Density-matrix bounds for BBr as its bond stretches, (10e, 8o)

The bond length is set to r = 1.6, 1.89, 2.3, 2.7, 3.2, 3.8 and 4.7 Å. At each point H is the Coulomb Hamiltonian of 10 electrons in the 8 natural orbitals of a ¹A₁ CASSCF/def2-SVP solution, with 15 inner orbitals (8 a₁, 1 a₂, 3 b₁, 3 b₂) kept full. This finite model is defined by its integrals in double precision, and its lower bounds say nothing about the continuum.

Orbitals at 1.89 Å (C2v labels; main atomic weights):
1 (a₁): Br 4sσ
2 (b₁), 3 (b₂): Br 4pπ
4 (a₁): σ; Br 4p 71%, B 2p 17%
5 (a₁): σ on B; B 2s 76%, B 2p 22%
6 (b₁), 7 (b₂): B 2pπ
8 (a₁): σ*; B 2p 43%, Br 4p 26%, non-valence 17%

E(r) is H's lowest singlet eigenvalue, in millihartree (mEh) from −2596.696 hartree. The correlation energy will mean its depth below the restricted Hartree–Fock solution of H that is reached from Φ, the closed-shell determinant of these orbitals with most weight in that state. How do the lower bounds hold up along this path, and do MP2 or coupled cluster fall below them?

Energy bounds are rounded outwards (lower ones down, upper ones up), and MP2, CCSD and CCSD(T) energies towards E. The bounds' gaps, and the percentages that follow, come from the printed numbers.

⟨H⟩ is linear in the one- and two-electron density matrices (the moments), so its minimum under conditions that every state obeys is a lower bound, here certified in interval arithmetic. The minimizing moments are called the optimum. With annihilators a, occupations n = a†a and their total N, ⟨B†B⟩ ≥ 0 for any linear combination B of monomials aa (D), a†a† (Q) or a†a (G). For aaa (T1) or a†aa (T2), the three-electron terms cancel in ⟨B†B + BB†⟩ ≥ 0. The moments are spin-invariant, and obey the sum rules ⟨X(N − 10)⟩ = ⟨XS_z⟩ = 0 for X = 1 or a†a.

Full CI gives the trial state Ψ (¹A₁), which is numerically exact, so the gaps below are the lower bounds' own slack.
r | natural occupations | weight of Φ | correlation energy | E ≤
1.6 Å | 2.00 1.99 1.99 1.98 1.90 0.06 0.06 0.02 | 0.93 | 58.3 | −11.275
1.89 Å | 2.00 1.99 1.99 1.98 1.87 0.07 0.07 0.03 | 0.91 | 61.9 | −62.660
2.3 Å | 2.00 1.99 1.99 1.96 1.86 0.08 0.08 0.05 | 0.90 | 66.4 | −36.606
2.7 Å | 2.00 1.98 1.98 1.93 1.85 0.10 0.08 0.08 | 0.88 | 70.7 | 4.692
3.2 Å | 2.00 1.98 1.98 1.89 1.80 0.20 0.08 0.08 | 0.83 | 79.6 | 47.024
3.8 Å | 2.00 1.98 1.98 1.88 1.52 0.48 0.07 0.07 | 0.70 | 103 | 74.893
4.7 Å | 2.00 2.00 2.00 1.89 1.15 0.85 0.06 0.06 | 0.54 | 143 | 84.313

Lower bounds, with each gap as a share of the correlation energy:
r | DQ | DQG | DQG+T1 | DQG+T1+T2
1.6 Å | −188.6 (304%) | −16.95 (9.7%) | −13.89 (4.5%) | −11.482 (0.36%)
1.89 Å | −231.9 (273%) | −68.02 (8.7%) | −65.33 (4.3%) | −62.860 (0.32%)
2.3 Å | −212.2 (264%) | −42.65 (9.1%) | −40.14 (5.3%) | −36.736 (0.20%)
2.7 Å | −192.8 (279%) | −1.72 (9.1%) | 0.43 (6.0%) | 4.600 (0.13%)
3.2 Å | −203 (314%) | 40.64 (8.0%) | 41.96 (6.4%) | 46.958 (0.083%)
3.8 Å | −218 (284%) | 68.92 (5.8%) | 69.68 (5.1%) | 74.863 (0.029%)
4.7 Å | −234 (223%) | 78.71 (3.9%) | 79.63 (3.3%) | 84.307 (0.0042%)
mean seconds | 0.09 | 0.2 | 0.4 | 2.6

Next is the DQG optimum, uncertified. An eigenvalue is the least value of a condition's mean square over B with coefficients of norm 1 (– if above −10⁻⁵). At 4.7 Å another singlet is so close that the optimum may resemble a mixture of states.
r | DQG gap | largest difference from Ψ's occupations | T1 eigenvalue | T2 eigenvalue | gap closed by T1
1.6 Å | 5.675 | 0.015 | −0.0072 | −0.010 | 54%
1.89 Å | 5.36 | 0.020 | −0.0065 | −0.0093 | 50%
2.3 Å | 6.044 | 0.031 | −0.0086 | −0.014 | 42%
2.7 Å | 6.412 | 0.037 | −0.015 | −0.021 | 34%
3.2 Å | 6.384 | 0.033 | −0.021 | −0.031 | 21%
3.8 Å | 5.973 | 0.042 | −0.018 | −0.045 | 13%
4.7 Å | 5.603 | 0.044 | −0.026 | −0.052 | 16%

At 1.89 Å, Ψ has the leading weights |22222000⟩ 0.914, |22220200⟩ 0.030, |22220020⟩ 0.030 (digits are occupations of that point's natural orbitals, in order). The DQG optimum violates T1, for example on orbitals 5 [σ on B] and 6, 7 [B 2pπ]. For B = a₇↑a₆↑a₅↓ (braces are anticommutators), {B†, B} = n₅↓n₆↑n₇↑ + (1−n₅↓)(1−n₆↑)(1−n₇↑) = 1 − n₅↓ − n₆↑ − n₇↑ + n₅↓n₆↑ + n₅↓n₇↑ + n₆↑n₇↑ has the mean 0.002 in Ψ, but −0.002 in that optimum. Alone, this inequality gives E ≥ −67.81, closing 3.9% of the gap.

That optimum also violates T2, for example on orbitals 2 [Br 4pπ], 5 [σ on B] and 6 [B 2pπ]. Take B₁ = a†₆↓a₅↑a₂↑ and B₂ = a†₅↓a₆↑a₂↑.
rounded mean of | Ψ | DQG
{B₁†, B₁} = n₂↑n₅↑(1−n₆↓) + (1−n₂↑)(1−n₅↑)n₆↓ = n₆↓ + n₂↑n₅↑ − n₂↑n₆↓ − n₅↑n₆↓ | 0.9267 | 0.9213
{B₂†, B₂} = n₂↑(1−n₅↓)n₆↑ + (1−n₂↑)n₅↓(1−n₆↑) | 0.0314 | 0.0357
{B₁†, B₂} = −[n₂↑ + (1−n₂↑)]a†₅↑a†₅↓a₆↓a₆↑ = −a†₅↑a†₅↓a₆↓a₆↑ | 0.1693 | 0.1861
In the last column the cross term's size exceeds the Cauchy–Schwarz limit √(0.9213×0.0357) = 0.1814. For B = B₁ − 5B₂, ⟨B†B + BB†⟩ = 0.9213 + 25×0.0357 − 10×0.1861 = −0.0472, against 0.0187 in Ψ. Alone, this 2×2 block gives E ≥ −67.99, closing 0.6% of the gap.

At 2.7 Å, where the DQG gap is largest in mEh, Ψ has the leading weights |22222000⟩ 0.881, |22220020⟩ 0.023, |22220002⟩ 0.023. The DQG optimum violates T2, for example on orbitals 4 [σ] and 5, 6 [σ*]. Take B₁ = a†₆↓a₅↑a₄↑ and B₂ = a†₅↓a₆↑a₄↑.
rounded mean of | Ψ | DQG
{B₁†, B₁} = n₄↑n₅↑(1−n₆↓) + (1−n₄↑)(1−n₅↑)n₆↓ = n₆↓ + n₄↑n₅↑ − n₄↑n₆↓ − n₅↑n₆↓ | 0.886 | 0.885
{B₂†, B₂} = n₄↑(1−n₅↓)n₆↑ + (1−n₄↑)n₅↓(1−n₆↑) | 0.012 | 0.007
{B₁†, B₂} = −[n₄↑ + (1−n₄↑)]a†₅↑a†₅↓a₆↓a₆↑ = −a†₅↑a†₅↓a₆↓a₆↑ | 0.098 | 0.111
In the last column the cross term's size exceeds the Cauchy–Schwarz limit √(0.885×0.007) = 0.079. For B = B₁ − 6B₂, ⟨B†B + BB†⟩ = 0.885 + 36×0.007 − 12×0.111 = −0.195, against 0.142 in Ψ. Alone, this 2×2 block gives E ≥ −1.57, closing 2.3% of the gap.

That optimum also violates T1, for example on orbitals 4 [σ] and 5, 6 [σ*]. Take B₁ = a₆↑a₄↓a₄↑ and B₂ = a₆↑a₅↑a₄↓.
rounded mean of | Ψ | DQG
{B₁†, B₁} = n₄↑n₄↓n₆↑ + (1−n₄↑)(1−n₄↓)(1−n₆↑) = 1 − n₄↑ − n₄↓ − n₆↑ + n₄↑n₄↓ + n₄↑n₆↑ + n₄↓n₆↑ | 0.0163 | 0.0101
{B₂†, B₂} = n₄↓n₅↑n₆↑ + (1−n₄↓)(1−n₅↑)(1−n₆↑) | 0.0155 | 0.0071
{B₁†, B₂} = −[n₄↓n₆↑ − (1−n₄↓)(1−n₆↑)]a†₄↑a₅↑ = (1 − n₄↓ − n₆↑)a†₄↑a₅↑ | 0.0124 | 0.0117
In the last column the cross term's size exceeds the Cauchy–Schwarz limit √(0.0101×0.0071) = 0.0085. For B = B₁ − B₂, ⟨B†B + BB†⟩ = 0.0101 + 0.0071 − 2×0.0117 = −0.0062, against 0.0070 in Ψ. Alone, this 2×2 block gives E ≥ −1.60, closing 1.9% of the gap.

At 4.7 Å, Ψ has the leading weights |22222000⟩ 0.543, |22220200⟩ 0.399, |22202020⟩ 0.016. The DQG optimum violates T2, for example on orbitals 4 [B 2sσ], 5 [σ] and 6 [σ*]. Take B₁ = a†₄↓a₆↑a₄↑ and B₂ = a†₆↓a₆↑a₅↑.
rounded mean of | Ψ | DQG
{B₁†, B₁} = n₄↑(1−n₄↓)n₆↑ + (1−n₄↑)n₄↓(1−n₆↑) = n₄↓ − n₄↑n₄↓ + n₄↑n₆↑ − n₄↓n₆↑ | 0.000 | 0.002
{B₂†, B₂} = n₅↑n₆↑(1−n₆↓) + (1−n₅↑)(1−n₆↑)n₆↓ | 0.000 | −0.003
{B₁†, B₂} = [n₆↑ + (1−n₆↑)]a†₄↑a†₆↓a₅↑a₄↓ = a†₄↑a†₆↓a₅↑a₄↓ | 0.000 | −0.024
The last column's −0.003 for B₂ is already impossible, and the cross term makes it worse. For B = B₁ + B₂, ⟨B†B + BB†⟩ = 0.002 − 0.003 − 2×0.024 = −0.049, against 0.000 in Ψ. Alone, this 2×2 block, the better of two tried, gives E ≥ 79.21, closing 8.9% of the gap.

MP2, CCSD (iterated from the CISD amplitudes) and CCSD(T) are floating-point values for the same H, on the restricted Hartree–Fock solution that Φ relaxes to. A value below a lower bound is marked with the first rung that shows it. Unmarked values lie above E.
r | HOMO–LUMO gap (hartree) | MP2 | CCSD | CCSD(T)
1.6 Å | 0.48 | 6.6 | −9.76 | −10.99
1.89 Å | 0.49 | −39.4 | −60.96 | −62.38
2.3 Å | 0.46 | −9.1 | −33.7 | −35.85
2.7 Å | 0.40 | 35.4 | 8.9 | 6.14
3.2 Å | 0.32 | 83.6 | 51.5 | 48.90
3.8 Å | 0.22 | 125.0 | 76.04 | 74.855 < DQG+T1+T2
4.7 Å | 0.14 | 147.8 | 84.161 < DQG+T1+T2 | 84.510
CCSD(T) is below this H's exact energy at 3.8 Å, by at least 74.863 − 74.855 = 0.008 mEh (0.0078% of the correlation energy). CCSD is below this H's exact energy at 4.7 Å, by at least 84.307 − 84.161 = 0.146 mEh (0.10% of the correlation energy).

One point's lower bound and another's upper bound enclose E(4.7 Å) − E(1.89 Å), which the trial energies put at 146.973.
conditions | at least | at most | width over that
DQG | 78.71 − (−62.660) = 141.37 | 84.313 − (−68.02) = 152.333 | 7.5%
DQG+T1 | 79.63 − (−62.660) = 142.29 | 84.313 − (−65.33) = 149.643 | 5.0%
DQG+T1+T2 | 84.307 − (−62.660) = 146.967 | 84.313 − (−62.860) = 147.173 | 0.14%
DQG proves that 1.89 Å is the lowest of these points in this orbital space, whereas DQ cannot rule out 1.6 Å, 2.3 Å, 2.7 Å, 3.2 Å, 3.8 Å or 4.7 Å.